Bottom of the lowest band, from local energies, in a base-centred orthorhombic lattice with space group Cmm2

A particle in the infinite continuum has H = −∇² + V, where

V = 0.2 C₁ + 0.4 C₂ − 0.3 C₃
C₁ = cos z
C₂ = sin z
C₃ = cos x cos y cos z

The coordinates are the phases bᵢ·r of the conventional cell's reciprocal basis, so ∇² = ∂x² + 0.75∂y² + 1.25∂z², with energies in units of ħ²b₁²/2m. Reciprocal vectors G = (h, j, l) have integer entries with h + j even, and |G|² = h² + 0.75j² + 1.25l². Bound the least energy E₀, which is measured from V's mean.

Bounds and percentage ranges are rounded outwards (lower limits down, upper ones up). Percentages come from the printed numbers.

Term by term V ≥ −(0.2×1 + 0.4×1 + 0.3×1) = −0.9, and subdividing the cell proves V ≥ v = −0.641. To improve on E₀ ≥ −0.641, write H = (∇ + ∇S)†·(∇ + ∇S) + ε, with S real and periodic. Here ε = V + ∇²S − |∇S|² is the local energy of exp(−S). The first term is nonnegative and annihilates exp(−S), so min ε ≤ E₀ ≤ max ε (Barta).

Build S from C₁, C₂ and C₃. Each symmetrized wave C below has −∇²C = tC, so its coefficient in ∇Cᵢ·∇Cⱼ is that in CᵢCⱼ times (tᵢ + tⱼ − t)/2.

wave | t | size at most
C₁ | 1.25 | 1
C₂ | 1.25 | 1
C₃ | 3 | 1
C₄ = cos x cos y | 1.75 | 1
C₅ = cos 2y | 3 | 1
C₆ = cos 2x | 4 | 1
C₇ = cos 2z | 5 | 1
C₈ = sin 2z | 5 | 1
C₉ = cos x cos y cos 2z | 6.75 | 1
C₁₀ = cos x cos y sin 2z | 6.75 | 1
C₁₁ = cos 2x cos 2y | 7 | 1
C₁₂ = cos 2y cos 2z | 8 | 1
C₁₃ = cos 2x cos 2z | 9 | 1
C₁₄ = cos 2x cos 2y cos 2z | 12 | 1

C₁² = 1/2 + (1/2) C₇, so |∇C₁|² = 5/8 − (5/8) C₇
C₁C₂ = (1/2) C₈, so ∇C₁·∇C₂ = −(5/8) C₈
C₁C₃ = (1/2) C₄ + (1/2) C₉, so ∇C₁·∇C₃ = (5/8) C₄ − (5/8) C₉
C₂² = 1/2 − (1/2) C₇, so |∇C₂|² = 5/8 + (5/8) C₇
C₂C₃ = (1/2) C₁₀, so ∇C₂·∇C₃ = −(5/8) C₁₀
C₃² = 1/8 + (1/8) C₅ + (1/8) C₆ + (1/8) C₇ + (1/8) C₁₁ + (1/8) C₁₂ + (1/8) C₁₃ + (1/8) C₁₄, so |∇C₃|² = 3/8 + (3/16) C₅ + (1/8) C₆ + (1/16) C₇ − (1/16) C₁₁ − (1/8) C₁₂ − (3/16) C₁₃ − (3/8) C₁₄

For S = s₁C₁ + s₂C₂ + s₃C₃, ε has mean −0.625 s₁² − 0.625 s₂² − 0.375 s₃², and its terms include C₁ times 0.2 − 1.25 s₁, C₂ times 0.4 − 1.25 s₂ and C₃ times −0.3 − 3 s₃.

The coefficients 0.16, 0.32 and −0.1 would make ∇²S cancel V. Taking just that, S = 0.16 C₁ + 0.32 C₂ − 0.1 C₃ gives
ε = −0.08375 + 0.02 C₄ − 0.001875 C₅ − 0.00125 C₆ − 0.048625 C₇ + 0.064 C₈ − 0.02 C₉ − 0.04 C₁₀ + 0.000625 C₁₁ + 0.00125 C₁₂ + 0.001875 C₁₃ + 0.00375 C₁₄.
The waves add up to at most 0.20325 in size, so E₀ ≥ −0.2870.

Tuned for the true minimum, S = 0.11 C₁ + 0.25 C₂ − 0.097 C₃ gives
ε = −0.050153375 + 0.0625 C₁ + 0.0875 C₂ − 0.009 C₃ + 0.0133375 C₄ − 0.0017641875 C₅ − 0.001176125 C₆ − 0.0320880625 C₇ + 0.034375 C₈ − 0.0133375 C₉ − 0.0303125 C₁₀ + 0.0005880625 C₁₁ + 0.001176125 C₁₂ + 0.0017641875 C₁₃ + 0.003528375 C₁₄.
At (π/2, 0, π), ε ≈ −0.1500, and subdivision proves −0.1566 ≤ ε ≤ 0.113 everywhere.

Since min ε is concave in S, it can be maximized numerically, and then proved by subdivision. The listed waves join S in order of their terms' sizes in the last ε above. The shortfall is measured from the upper end of −0.07965 ≤ E₀ ≤ −0.07964, which Ritz's method and a Schur complement give in 642 fully symmetric functions (the ground state is positive, so it has that symmetry).

waves in S | rounded coefficients of C₁, C₂, C₃ | E₀ ≥ | relative shortfall | time
C₁, C₂ and C₃ | 0.11, 0.25, −0.098 | −0.1555 | 95% | 58 ms
+ C₇, C₈ | 0.15, 0.29, −0.093 | −0.1162 | 46% | 86 ms
+ C₄, C₉, C₁₀ | 0.15, 0.30, −0.098 | −0.0937 | 18% | 0.1 s
+ C₅, C₆, C₁₁, C₁₂, C₁₃, C₁₄ | 0.15, 0.30, −0.098 | −0.0895 | 12% | 1.0 s
+ 14 more from the previous row's ε | 0.15, 0.31, −0.099 | −0.0816 | 2.5% | 0.7 s

The dual of the first row minimizes the energy over densities subject only to the uncertainty relation ⟨−∇²⟩ ≥ (25/64) ⟨C₁⟩²/⟨5/8 − (5/8) C₇⟩ and those for other mixtures of C₁, C₂ and C₃. These means are uncertified:

mean of | relaxed density | ground state
C₁ | −0.29 | −0.15
C₂ | −0.39 | −0.29
C₃ | 0.14 | 0.02
−∇² | 0.099 | 0.072

Second-order perturbation theory gives −0.2²×(1/2)/1.25 − 0.4²×(1/2)/1.25 − 0.3²×(1/8)/3 ≈ −0.08375, which is provably too low, by 5.1% to 5.2% of |E₀|.